A particle in a convex heptagon

The vertices are A(0, 0), B(6, 0), C(8, 1), D(7, 4), E(3, 5), F(1, 4) and G(0, 2). Bound the lowest eigenvalue λ of the continuum −∇² with hard walls.

Bounds are rounded outwards (lower ones down, upper ones up), and mean energies are rounded up. Gaps and errors come from the printed bounds.

Each side has a linear function d that vanishes on it, and a point's distance from it is d/|∇d|.

side | function | length | value at (7/2, 5/2) | length/distance
AB | d₁ = y | 6 | 5/2 | 12/5
BC | d₂ = 2y + 6 − x | √5 | 15/2 | 2/3
CD | d₃ = 25 − 3x − y | √10 | 12 | 5/6
DE | d₄ = 23 − x − 4y | √17 | 19/2 | 34/19
EF | d₅ = x + 7 − 2y | √5 | 11/2 | 10/11
FG | d₆ = 2x + 2 − y | √5 | 13/2 | 10/13
GA | d₇ = x | 2 | 7/2 | 4/7

The area is S = 31.5, the perimeter P = 21.994, and the last column adds up to Q = 7.9392. As 6d₁ + d₄ + d₅ = 30, the inradius is R ≤ 30/(6 + √17 + √5) ≤ 2.428. With j = 2.4048255… the first zero of J₀, the classical inequalities for convex regions give:

name | inequality | bound
Hersch | λ ≥ (π/2R)² | 0.4185
Makai | λ ≥ (πP/4S)² | 0.3007
Faber–Krahn | λ ≥ πj²/S | 0.5767
Pólya–Szegő | λ ≤ j²Q/2S | 0.7288
Pólya | λ ≤ (πP/2S)² | 1.203

Next, |∇ψ|² = (∂yψ)² + (∂xψ)². The longest chords in these directions are 5×(0, 1) (between E and (3, 0)) and 8×(1, 0) (between C and (0, 1)). On a chord t×v, the squared derivative along v costs at least π²/t², so λ ≥ π²(1/25 + 1/64) ≥ 0.5489.

Barta's bound is the infimum of −∇²φ/φ for a positive φ. With φ = d₁^0.85 d₃^0.7 d₄^0.45 d₅^0.5 d₇^0.85 that ratio is

0.1275/d₁² + 2.1/d₃² + 4.2075/d₄² + 1.25/d₅² + 0.1275/d₇² + 1.19/(d₁d₃) + 3.06/(d₁d₄) + 1.7/(d₁d₅) − 4.41/(d₃d₄) + 0.7/(d₃d₅) + 3.57/(d₃d₇) − 3.15/(d₄d₅) + 0.765/(d₄d₇) − 0.85/(d₅d₇).

Exact Bernstein coefficients on 20 triangles show it to be at least 0.398. At (3.4, 2.7), where d = (2.7, 8, 12.1, 8.8, 5, 6.1, 3.4), it is 0.3992. This bound is below Faber–Krahn's.

Crouzeix–Raviart elements prove λ₂ ≥ 1.27, so Temple's bound is mean − variance/(1.27 − mean). The trial states are d₁d₂d₃d₄d₅d₆d₇ times a polynomial. The mean energy and variance below belong to the polynomial that is best for Temple, and Rayleigh's upper bound has its own.

degree | terms | mean | variance | Temple | Rayleigh | gap/Rayleigh | time
0 | 1 | 0.7569 | 0.2857 | 0.2000 | 0.7569 | 74% | 5 ms
1 | 3 | 0.7274 | 0.2471 | 0.2720 | 0.7259 | 63% | 6 ms
2 | 6 | 0.7092 | 0.1922 | 0.3664 | 0.6894 | 47% | 7 ms
4 | 15 | 0.7059 | 0.14906 | 0.4416 | 0.6737 | 34% | 10 ms
6 | 28 | 0.701372 | 0.1209314 | 0.4886 | 0.6690 | 27% | 20 ms
8 | 45 | 0.6946 | 0.1004 | 0.5201 | 0.6674 | 22% | 30 ms

Lehmann–Goerisch with 926 quintic finite-element functions gives 0.6662544 ≤ λ ≤ 0.6662548. Measured from the latter, Temple's error at degree 8 is about 130 times Rayleigh's. At G, with 153.4°, ψ grows as r^1.17, but these polynomials as r².